When does the finite-range well (1 − r⁶)² first bind in the s wave? Pointwise and averaged bounds

Take H = −∇² − g v(r) (ħ = 1, mass ½) in the continuum in three dimensions, with v(r) = (1 − r⁶)² for r < 1 and v = 0 beyond. Bound states with ℓ = 0 appear at g = g₁, g₂, …. Write the radial function at zero energy as f, and bound g₁ by iterating from f₀ = 1. Compare the start 1 − r⁴/5, and the case of ℓ = 1.

Bounds are rounded outwards (lower ones down, upper ones up), and Temple's parameter ρ is rounded down. Errors and gaps come from the printed numbers.

Let h = Gf be the bounded solution of −h″ − 2h′/r = v f on r ≤ 1 with h′(1) = −h(1), which joins on to the radial function 1/r outside. G has a positive kernel and eigenvalues 1/gⱼ, so g₁ lies between the extremes of f/Gf for any positive f (Collatz–Wielandt). Put fₙ₊₁ = Gfₙ.

v f₀ = 1 − 2r⁶ + r¹²
f₁ = 9/28 − r²/6 + r⁸/36 − r¹⁴/210
f₀/f₁ has its minimum 1/(9/28) = 28/9 ≈ 3.1111 at r = 0, and has its maximum 1/(8/45) = 45/8 = 5.625 at r = 1. Indeed f₀ − (28/9)f₁ = r²(210 − 35r⁶ + 6r¹²)/405 ≥ 0.
v f₁ = 9/28 − r²/6 − 9r⁶/14 + 13r⁸/36 + 9r¹²/28 − 143r¹⁴/630 + 47r²⁰/1260 − r²⁶/210
f₂ = 7339/86240 − 3r²/56 + r⁴/120 + r⁸/112 − 13r¹⁰/3960 − 3r¹⁴/1960 + 143r¹⁶/171360 − 47r²²/637560 + r²⁸/170520
f₁/f₂ has its minimum (9/28)/(7339/86240) = 27720/7339 ≈ 3.7771 at r = 0, and has its maximum (8/45)/(27904/623645) = 124729/31392 ≈ 3.9733 at r = 1. Then f₃ is found in the same way, but not written out.

G is symmetric, so aᵢ₊ⱼ = ∫₀¹ r² v fᵢ fⱼ dr depends only on i + j, and each aₖ/aₖ₊₁ is a Rayleigh quotient above g₁.
a₀ = 1/3 − 2/9 + 1/15 = 8/45 ≈ 0.1777778
a₁ = 3/28 − 1/30 − 1/14 + 13/396 + 3/140 − 143/10710 + 47/28980 − 1/6090 = 27904/623645 ≈ 0.04474340, a₀/a₁ = 124729/31392 ≈ 3.973273
a₂ ≈ 0.011455949, a₁/a₂ ≈ 3.905692
a₃ ≈ 0.0029380671, a₂/a₃ ≈ 3.899145
a₄ ≈ 0.00075365564, a₃/a₄ ≈ 3.898421

Temple's inequality needs a number ρ ≤ g₂. Here Tr G = ∫₀¹ r v dr = 9/28 ≈ 0.32143, so g₁ ≤ a₁/a₂ ≤ 3.906 gives g₂ ≥ 1/(9/28 − 1/3.906) ≥ 15.2. With ρ = 15.2, g₁ ≥ (ρaₖ₊₁ − aₖ)/(ρaₖ₊₂ − aₖ₊₁) if the numerator is positive, and k = 0 gives about 0.502322/0.129387. The row for fₙ gives the extremes of fₙ₋₁/fₙ, and then Temple's lower and Rayleigh's upper bound from the unrounded moments up to a₂ₙ, each pair with its relative gap.

iterate | least ratio | greatest | gap/g₁ | Temple | Rayleigh | gap/g₁
f₁ | 3.11 | 5.63 | 65% | 3.882 | 3.9057 | 0.61%
f₂ | 3.77 | 3.974 | 5.2% | 3.89817 | 3.898422 | 0.0065%
f₃ | 3.882 | 3.9057 | 0.61% | 3.8983253 | 3.8983287 | 0.000087%

A validated node count gives 3.89832735 < g₁ < 3.89832736, and g₂ ≈ 33.38. Measured from the middle of that interval, the last step divided the least ratio's error by 7.9 and Rayleigh's by 70. Knowing g₂ ≥ 33.3 would raise Temple's bound at f₂ to 3.8983252, and cut its error from 0.0040% to 0.000055%.

Starting instead from f₀ = 1 − r⁴/5:
v f₀ = 1 − r⁴/5 − 2r⁶ + 2r¹⁰/5 + r¹² − r¹⁶/5
f₁ = 391/1260 − r²/6 + r⁶/210 + r⁸/36 − r¹²/390 − r¹⁴/210 + r¹⁸/1710
f₀/f₁ has its minimum 1/(391/1260) = 1260/391 ≈ 3.2225 at r = 0, and has its maximum (4/5)/(13184/77805) = 15561/3296 ≈ 4.7212 at r = 1. Indeed f₀ − (1260/391)f₁ = r²(259350 − 96577r² − 7410r⁴ − 43225r⁶ + 3990r¹⁰ + 7410r¹² − 910r¹⁶)/482885 ≥ 0.
v f₁ = 391/1260 − r²/6 − 194r⁶/315 + 13r⁸/36 + 977r¹²/3276 − 143r¹⁴/630 + 163r¹⁸/15561 + 47r²⁰/1260 − 83r²⁴/22230 − r²⁶/210 + r³⁰/1710
f₂ = 45225209/553833280 − 391r²/7560 + r⁴/120 + 97r⁸/11340 − 13r¹⁰/3960 − 977r¹⁴/687960 + 143r¹⁶/171360 − 163r²⁰/6535620 − 47r²²/637560 + 83r²⁶/15605460 + r²⁸/170520 − r³²/1805760
f₁/f₂ has its minimum (391/1260)/(45225209/553833280) ≈ 3.8002 at r = 0, and has its maximum (13184/77805)/(1429628672/33348327831) ≈ 3.9527 at r = 1.
a₀ = 1/3 − 2/35 − 2/9 + 1/275 + 4/65 + 1/15 − 2/425 − 2/95 + 1/575 ≈ 0.16179036
a₁ ≈ 0.041079396, a₀/a₁ ≈ 3.938480
a₂ ≈ 0.010526148, a₁/a₂ ≈ 3.902605
So a₁/a₂ gives g₁ ≤ 3.9027, an error of 0.11% instead of 0.19%, and f₁/f₂ lies between 3.800 and 3.953, a gap of 3.9% instead of 5.2%.

For ℓ = 1, the radial function is r f, −h″ − 4h′/r = v f with h′(1) = −3h(1), and aᵢ₊ⱼ = ∫₀¹ r⁴ v fᵢ fⱼ dr. From f₀ = 1:
v f₀ = 1 − 2r⁶ + r¹²
f₁ = 3/28 − r²/10 + r⁸/44 − r¹⁴/238
f₀/f₁ has its minimum 1/(3/28) = 28/3 ≈ 9.3333 at r = 0, and has its maximum 1/(24/935) = 935/24 ≈ 38.958 at r = 1. Indeed f₀ − (28/3)f₁ = r²(2618 − 595r⁶ + 110r¹²)/2805 ≥ 0.
v f₁ = 3/28 − r²/10 − 3r⁶/14 + 49r⁸/220 + 3r¹²/28 − 1959r¹⁴/13090 + 163r²⁰/5236 − r²⁶/238
f₂ = 634941/80634400 − 3r²/280 + r⁴/280 + 3r⁸/1232 − 49r¹⁰/28600 − 3r¹⁴/6664 + 1959r¹⁶/3979360 − 163r²²/2879800 + r²⁸/206584
f₁/f₂ has its minimum (3/28)/(634941/80634400) = 2879800/211647 ≈ 13.607 at r = 0, and has its maximum (24/935)/(361728/250575325) = 267995/15072 ≈ 17.781 at r = 1.
a₀ = 1/5 − 2/11 + 1/17 = 72/935 ≈ 0.07700535
a₁ = 3/140 − 1/70 − 3/154 + 49/2860 + 3/476 − 1959/248710 + 163/130900 − 1/7378 = 1085184/250575325 ≈ 0.004330770, a₀/a₁ = 267995/15072 ≈ 17.78098
a₂ ≈ 0.00026436776, a₁/a₂ ≈ 16.38161
a₃ ≈ 0.000016410889, a₂/a₃ ≈ 16.10929
a₄ ≈ 1.0228324×10⁻⁶, a₃/a₄ ≈ 16.04455
Tr G = 3/28 ≈ 0.10714 and g₁ ≤ a₁/a₂ ≤ 16.39 allow ρ = 21.6. Temple's quotient at f₂ is about 0.0000901074/(5.68229×10⁻⁶), so the moments give 15.85 ≤ g₁ ≤ 16.045, while f₁/f₂ lies between 13.6 and 17.8. These gaps are 1.2% and 26% of the node count's g₁ ≈ 16.02.